Spin conditions in density-matrix bounds: NaBe, (3e, 8o)

The bond length is set to 2.91 Å. H is the Coulomb Hamiltonian of 3 electrons in the 8 natural orbitals of a ²A₁ CASSCF/cc-pVDZ solution, with 6 inner orbitals (4 a₁, 1 b₁, 1 b₂) kept full. This finite model is defined by its integrals in double precision, and its lower bounds say nothing about the continuum.

Orbitals (C2v labels; main atomic weights; outer means beyond the valence shells):
1 (a₁): σ; Be 2s 85%, Na 3s 13%
2 (a₁): mixed σ; Na 3s 71%, Be 2p 16%
3 (a₁): σ*; Be 2p 81%, Na 3s 14%
4 (b₁), 5 (b₂): Be 2pπ
6 (a₁): partly outer Be sσ
7 (b₁), 8 (b₂): partly outer π

The determinant Φ with occupations |21000000⟩ and unpaired spins up lies at −176.4181 hartree. E is H's lowest doublet eigenvalue, in millihartree (mEh) from there, and −E will be called the correlation energy. How much does each way of imposing the spin tighten the lower bound, and can the bounds order the doublet and the quartet of this H?

Energy bounds are rounded outwards (lower ones down, upper ones up). The gaps and percentages that follow come from the printed numbers, and are rounded up where marked ≤.

⟨H⟩ is linear in the one- and two-electron density matrices (the moments), so its minimum under conditions that every state obeys is a lower bound, here certified in interval arithmetic. The minimizing moments are called the optimum. With annihilators a, occupations n = a†a and their total N, ⟨B†B⟩ ≥ 0 for any linear combination B of monomials aa (D), a†a† (Q) or a†a (G). For aaa (T1) or a†aa (T2), the three-electron terms cancel in ⟨B†B + BB†⟩ ≥ 0. T2′ is ⟨B†B + CC†⟩ ≥ 0, where C is of type a†aa and B adds single annihilators to it.

Full CI (52 ²A₁ functions) gives a state Ψ with the leading weights |21000000⟩ 0.893, |01020000⟩ 0.025, |01002000⟩ 0.025, |11100000⟩ 0.020, |01200000⟩ 0.014, |10010010⟩ 0.0040 and occupations 1.822, 0.988, 0.059, 0.057, 0.057, 0.006, 0.006, 0.006. Ψ proves E ≤ −50.122 and is numerically exact, so a lower bound's gap to that is its own slack. The lowest quartet (⁴B₁, led by |11010000⟩ 0.980, |10100010⟩ 0.0091) is at most 59.272.

With only ⟨X(N − 3)⟩ = 0, for X = 1 or a†a, every spin is admitted. ⟨X(S_z − 1/2)⟩ = 0 admits every S ≥ 1/2. ⟨S²⟩ = 3/4 can also be put on spin-averaged moments. One can also fix ⟨S²⟩ together with any S_z of the doublet. In the top component, S_z = 1/2, which is Ψ's and has 2 ↑ and 1 ↓ electrons, ⟨S₋S₊⟩ = 3/4 − 1/2×3/2 = 0, so ⟨XS₊⟩ = 0 as well.

Lower bounds on E, with gaps over the correlation energy (– was not run):
imposed | moments | DQG | DQG+T1 | DQG+T1+T2′ | seconds | ⟨S²⟩ at DQG
no spin | 352 | −53.54 (6.8%) | −53.23 (6.2%) | −50.206 (0.17%) | 0.4/0.8/3.6 | 0.70
S², averaged | 352 | −53.38 (6.5%) | −53.16 (6.1%) | −50.198 (0.15%) | 0.3/0.6/3.8 | 0.75
S_z = 1/2 alone | 876 | −50.534 (0.82%) | −50.534 (0.82%) | – | 1.6/2.4 | 0.75
S², S_z = 1/2, S₊ | 876 | −50.519 (0.79%) | −50.519 (0.79%) | −50.123 (≤ 0.0020%) | 1.4/2.7/16 | 0.75

The top component closes 88% of the averaged DQG gap.

Even in the top component, the DQG optimum violates T2, for example on orbitals 1 [σ], 2 [mixed σ], 4 [Be 2pπ] and 7 [partly outer π]. Take B₁ = a†₄↓a₂↑a₁↑ and B₂ = a†₄↓a₇↑a₄↑ (braces are anticommutators).
rounded mean of | Ψ | DQG
{B₁†, B₁} = n₁↑n₂↑(1−n₄↓) + (1−n₁↑)(1−n₂↑)n₄↓ = n₄↓ + n₁↑n₂↑ − n₁↑n₄↓ − n₂↑n₄↓ | 0.8969 | 0.8968
{B₂†, B₂} = n₄↑(1−n₄↓)n₇↑ + (1−n₄↑)n₄↓(1−n₇↑) | 0.0005 | 0.0003
{B₁†, B₂} = [(1−n₄↓) + n₄↓]a†₁↑a†₂↑a₇↑a₄↑ = a†₁↑a†₂↑a₇↑a₄↑ | −0.0205 | −0.0259
In the last column the cross term's size exceeds the Cauchy–Schwarz limit √(0.8968×0.0003) = 0.0164. For B = B₁ + 23B₂, ⟨B†B + BB†⟩ = 0.8968 + 529×0.0003 − 46×0.0259 = −0.1359, against 0.2184 in Ψ. Alone, this 2×2 block gives E ≥ −50.513, closing 1.5% of the gap.

With averaged moments, the DQG optimum violates T1, for example on orbitals 1 [σ], 2 [mixed σ], 3 [σ*] and 4, 5 [Be 2pπ]. Take B₁ = a₄↓a₄↑a₃↑, B₂ = a₅↓a₅↑a₃↑, B₃ = a₃↑a₁↓a₁↑ and B₄ = a₃↑a₂↓a₂↑.
rounded mean of | averaged Ψ | DQG
{B₁†, B₁} = n₃↑n₄↑n₄↓ + (1−n₃↑)(1−n₄↑)(1−n₄↓) = 1 − n₃↑ − n₄↑ − n₄↓ + n₃↑n₄↑ + n₃↑n₄↓ + n₄↑n₄↓ | 0.9402 | 0.9403
{B₂†, B₂} = n₃↑n₅↑n₅↓ + (1−n₃↑)(1−n₅↑)(1−n₅↓) | 0.9402 | 0.9403
{B₃†, B₃} = n₁↑n₁↓n₃↑ + (1−n₁↑)(1−n₁↓)(1−n₃↑) | 0.0538 | 0.0579
{B₄†, B₄} = n₂↑n₂↓n₃↑ + (1−n₂↑)(1−n₂↓)(1−n₃↑) | 0.0159 | 0.0218
{B₁†, B₂} = [n₃↑ + (1−n₃↑)]a†₄↑a†₄↓a₅↓a₅↑ = a†₄↑a†₄↓a₅↓a₅↑ | 0.0265 | 0.0284
{B₁†, B₃} = [n₃↑ + (1−n₃↑)]a†₄↑a†₄↓a₁↓a₁↑ = a†₄↑a†₄↓a₁↓a₁↑ | −0.1488 | −0.1558
{B₁†, B₄} = [n₃↑ + (1−n₃↑)]a†₄↑a†₄↓a₂↓a₂↑ = a†₄↑a†₄↓a₂↓a₂↑ | −0.0002 | 0.0032
{B₂†, B₃} = [n₃↑ + (1−n₃↑)]a†₅↑a†₅↓a₁↓a₁↑ = a†₅↑a†₅↓a₁↓a₁↑ | −0.1488 | −0.1558
{B₂†, B₄} = [n₃↑ + (1−n₃↑)]a†₅↑a†₅↓a₂↓a₂↑ = a†₅↑a†₅↓a₂↓a₂↑ | −0.0002 | 0.0032
{B₃†, B₄} = [n₃↑ + (1−n₃↑)]a†₁↑a†₁↓a₂↓a₂↑ = a†₁↑a†₁↓a₂↓a₂↑ | −0.0003 | −0.0181
For B = B₁ + B₂ + 6B₃ + 4B₄, the last column gives ⟨B†B + BB†⟩ = 0.9403 + 0.9403 + 36×0.0579 + 16×0.0218 + 2×0.0284 − 12×0.1558 + 8×0.0032 − 12×0.1558 + 8×0.0032 − 48×0.0181 = −0.1862, against 0.5358 in the averaged Ψ.

With averaged moments, the DQG optimum violates T2, for example on orbitals 2 [mixed σ] and 4 [Be 2pπ]. For B = a†₄↓a₄↑a₂↓, {B†, B} = n₂↓n₄↑(1−n₄↓) + (1−n₂↓)(1−n₄↑)n₄↓ = n₄↓ + n₂↓n₄↑ − n₂↓n₄↓ − n₄↑n₄↓ has the mean 0.002 in the averaged Ψ, but −0.004 in that optimum.

The quartet is bounded with averaged moments and ⟨S²⟩ = 15/4. With the top component's bounds and the two trial energies, that encloses its height above the doublet.
conditions | quartet ≥ | at least | at most
DQG | 58.819 | 58.819 − (−50.122) = 108.941 | 59.272 − (−50.519) = 109.791
DQG+T1 | 58.819 | 58.819 − (−50.122) = 108.941 | 59.272 − (−50.519) = 109.791
DQG+T1+T2′ | 59.222 | 59.222 − (−50.122) = 109.344 | 59.272 − (−50.123) = 109.395
DQG proves that the doublet is the lower of the two in these orbitals, and the last rung pins the splitting to a width of 0.051, or 0.047% of the trial energies' difference.